⁴⁹Cr in the f7/2–p3/2 shell model with pairing and quadrupole forces, spin 11/2

⁴⁹Cr is modelled as four protons and five neutrons outside an inert ⁴⁰Ca core, in the finite basis of the orbits 0f7/2 and 1p3/2 at ε = 0 and 2.1 MeV. They interact only through isovector pairing of time-reversed states, with G = 0.4 MeV (so that a J = 0 pair in one orbit gains (j + ½)G), and the force −0.06 MeV·(r₁r₂/b²)² P₂(cos θ₁₂) between distinct nucleons, for oscillator orbitals of length b. Bound E, the lowest of the 3,698 levels with spin I = 11/2.

Bounds are rounded outwards (lower ones down, upper ones up). Gaps come from the printed numbers, and each set of other percentages is rounded to sum to 100%, counting any unlisted rest.

Diagonal elements of the interaction V, in MeV:
f7/2–f7/2, J = 0…7: −1.89, −0.23, −0.14, −0.01, 0.10, 0.15, 0.10, −0.14
f7/2–p3/2, J = 2…5: −0.17, 0.03, 0.24, −0.30 (T = 0) and −0.18, 0.09, 0.06, 0.14 (T = 1)
p3/2–p3/2, J = 0…3: −1.04, −0.05, 0.15, −0.05
Between J = 0 pairs in f7/2, p3/2, V ≈ [−1.89, −1.44; −1.44, −1.04].

Average over all determinants of protons (f7/2)⁴, neutrons (f7/2)⁵. Pair counts times means of the unrounded V, isospin 0 then 1, are 11.25·(−0.0321) + 24.75·(−0.0158) for f7/2–f7/2. With Σε = 0, this centroid, taken without regard to spin, is −0.75.

H is the sum over 36 pairs of V + (ε₁ + ε₂)/8, whose lowest eigenvalues, with their (J, T), are at least −2.796 (0, 1), −0.325 (1, 0), −0.247 (2, 1) and −0.208 (5, 0). So E ≥ 36·(−2.796) ≥ −100.66. By Sasaki's bound one pair state holds at most (9 − 1)/2 = 4 pairs, so filling the multiplets gives E ≥ 12·(−2.796) + 12·(−0.325) + 12·(−0.247) ≥ −40.42.

Minimizing ⟨H⟩ over two-body density matrices that obey necessary conditions gives a lower bound. Coupled to good angular momentum, the matrix has 30 entries, with ⟨I²⟩ = 143/4 (which fixes the spin only on average) and ⟨T²⟩ ≥ 3/4. D, Q and G require ⟨O†O⟩ ≥ 0 for O = aa, a†a† and a†a, and T1 and T2 require ⟨O†O + OO†⟩ ≥ 0 for a†a†a† and a†a†a, in blocks labelled by the rank and isospin of O. Where a row's optimum clearly violates a block not yet imposed, one is named.
conditions | blocks, largest size | E ≥ | gap | violated eigenvalue | time
D | 12, 3 | −56.35 | 1181% | G(1, 0): −2.8 | 20 ms
DQ | 24, 3 | −56.35 | 1181% | G(1, 0): −2.8 | 30 ms
DG | 28, 4 | −11.44 | 146% | T2(5/2, 1/2): −0.18 | 40 ms
DQG | 40, 4 | −11.44 | 146% | T2(5/2, 1/2): −0.18 | 40 ms
+T1 | 58, 12 | −10.67 | 129% | T2(5/2, 1/2): −0.13 | 70 ms
+T2 | 79, 34 | −8.01 | 67% | – | 0.2 s
From above, diagonalization (17,427 states, 1 s) gives −5.09. So −8.01 ≤ E ≤ −5.09 MeV, with the lower bound from the +T2 row, whose own certificate isn't printed. Gaps to that upper bound are shares of 4.34 MeV, the trial state's gain below the centroid.

In the trial state, the DQG certificate's squares make up its gap of 6.35 MeV (G 75%, D 25%). Of its 16 G blocks, these matter most. Listed, from unrounded values, are the lowest eigenvalue at the DQ optimum, the MeV lost if the block is dropped, its squares' value in the trial state, and the main transitions in its leading square.
block | eigenvalue | loss | value | transitions
(3, 0) | −2.77 | 2.9 | 0.89 | 46% f7/2→f7/2, 42% p3/2→f7/2, 10% f7/2→p3/2
(5, 0) | −1.53 | 1.9 | 1.13 | 88% f7/2→f7/2, 9% p3/2→f7/2
(1, 1) | −1.16 | 0.35 | 0.59 | 67% f7/2→f7/2, 33% p3/2→p3/2
(2, 0) | −1.53 | 0.32 | 0.24 | 72% p3/2→f7/2, 24% f7/2→p3/2
(4, 0) | −1.53 | 0.29 | 0.24 | 84% p3/2→f7/2, 14% f7/2→p3/2
(1, 0) | −2.77 | 0.22 | 0.05 | 99% p3/2→p3/2
(3, 1) | −0.66 | 0.13 | 0.44 | 36% p3/2→f7/2, 35% f7/2→f7/2, 22% p3/2→p3/2
(7, 0) | −0.78 | 0.12 | 0.55 | 100% f7/2→f7/2

The orbits' occupations (uncertified), and the number of pairs in the fullest J = 0 isotriplet:
optimum | f7/2 | p3/2 | pairs
DQ | 5.83 | 3.17 | 21.86
DQG | 7.49 | 1.51 | 3.67
+T1 | 7.69 | 1.31 | 3.64
+T2 | 8.09 | 0.91 | 3.08
diagonalization | 8.47 | 0.53 | 2.13

The lowest level of each of these spins, with the same H, has these two lower bounds and upper bound:
I | DQG | +T2 | E ≤
1/2 | −11.98 | −8.85 | −3.98
3/2 | −11.94 | −8.88 | −5.51
5/2 | −11.87 | −8.77 | −5.79
7/2 | −11.76 | −8.59 | −6.74
9/2 | −11.63 | −8.33 | −5.19
11/2 | −11.44 | −8.01 | −5.09
13/2 | −11.21 | −7.61 | −4.03
These figures can't order I = 1/2, 3/2, 5/2, 9/2, 11/2 or 13/2 against I = 7/2.